Barta's bound for the XXZ model on a 10-site fragment of the body-centred cubic lattice

For 10 spins 1/2, H = Σ (SᵢˣSⱼˣ + SᵢʸSⱼʸ + 0.5 SᵢᶻSⱼᶻ) over 13 bonds: 1–3, 2–4, 2–5, 3–4, 3–5, 4–6, 5–6, 5–7, 6–8, 6–9, 7–8, 7–9, 8–10. Bound the lowest energy E with total Sᶻ = 0, and the step from E to the lowest energy with Sᶻ = 1.

Bounds are rounded outwards (lower ones down, upper ones up) unless marked “about”, and the stars' minima are rounded down. Errors and the step's range come from the printed bounds.

Rotating the sublattice {1,4,5,8,9} by π about z (Marshall) makes every exchange element −1/2, so E ≥ min Hψ/ψ for any ψ > 0 on the 252 configurations with 5 spins down. If a counts antiparallel bonds, ψ = 1 has Hψ/ψ = 1.625 − 0.75a. As a is at most 13 and averages 13×2×5×5/(10×9) = 65/9, −8.125 ≤ E ≤ −3.791.

Take ψ = tᵃ with t = 1.19. Exchanging an antiparallel bond's spins adds −½t^(the change in a) to the diagonal energy. The worst configuration at each a:
a | configurations | down spins of the worst | Hψ/ψ
13 | 2 | {1,4,5,8,9} | −1.625 − ½(2t⁻² + 2t⁻³ + 4t⁻⁴ + 4t⁻⁵ + t⁻⁶) ≥ −4.937
11 | 6 | {2,3,6,7,8} | −1.125 − ½(t² + t⁻¹ + 2t⁻² + 3t⁻³ + 3t⁻⁴ + t⁻⁵) ≥ −4.808
10 | 12 | {2,3,5,8,9} | −0.875 − ½(t + 3 + t⁻¹ + 2t⁻² + 2t⁻³ + t⁻⁴) ≥ −4.940
9 | 28 | {1,4,5,6,8} | −0.625 − ½(t⁴ + 2 + 2t⁻¹ + 3t⁻² + t⁻³) ≥ −4.824
8 | 48 | {1,2,5,6,8} | −0.375 − ½(t² + 4t + 3) ≥ −4.964
7 | 72 | {1,4,6,8,9} | −0.125 − ½(t⁶ + 2t + 4) ≥ −4.735
6 | 56 | {1,3,5,7,8} | 0.125 − ½(t⁴ + t³ + 2t² + t + 1) ≥ −4.232
5 | 22 | {1,3,5,7,9} | 0.375 − ½(2t⁴ + 3t²) ≥ −3.755
4 | 4 | {2…6} | 0.625 − ½(t⁵ + t³ + 2t²) ≥ −2.827
3 | 2 | {1…5} | 0.875 − ½(2t³ + t²) ≥ −1.519
So E ≥ −4.964. Raising t worsens the row a = 8, and lowering it a = 10. Numerically, those values of a hold 23% and 15% of the true state's weight.

For comparison, a star of d bonds with Sᶻ = m has its lowest level at −Δ/4 − ½√((d+1)²/4 + (Δ² − 1)m²) if |m| ≤ (d − 1)/2, where Δ = 0.5 is the zz coupling. Its polarized states, at Δd/4, lie higher. H is the sum of the stars of 1, 2, 3 and 4 bonds around {1,4,5,8,9}, with the minima −0.125 − 2/4, −0.125 − ½√(1.5² − 0.75×0.5²), −0.125 − 4/4 and −0.125 − ½√(2.5² − 0.75×0.5²), so E ≥ −0.625 − 0.844 − 2×1.125 − 1.357 = −5.076.

The eigenvector certifies −4.45092 ≤ E ≤ −4.45091. Barta's and Rayleigh's bounds, each optimized, with parameters counted after symmetry and errors relative to that upper end:
  tᵃ (1 parameter): −4.957 (11%) and −4.299 (3.4%)
  a factor per bond (7 parameters): −4.655 (4.6%) and −4.413 (0.85%)
  + pairs at distance 2 (15 parameters): −4.593 (3.2%) and −4.432 (0.42%)
  + all pairs (20 parameters): −4.532 (1.8%) and −4.4455 (0.12%)
Rayleigh's best t is about 1.264, and at its unrounded value Barta's bound is about −5.4.

With 4 spins down, such functions give [−4.331, −4.1993]. So by them alone the step lies between −4.331 + 4.4455 = 0.1145 and −4.1993 + 4.532 = 0.3327. That sector's eigenvector certifies [−4.20643, −4.20642], and the two eigenvectors narrow the difference to [0.24448, 0.2445].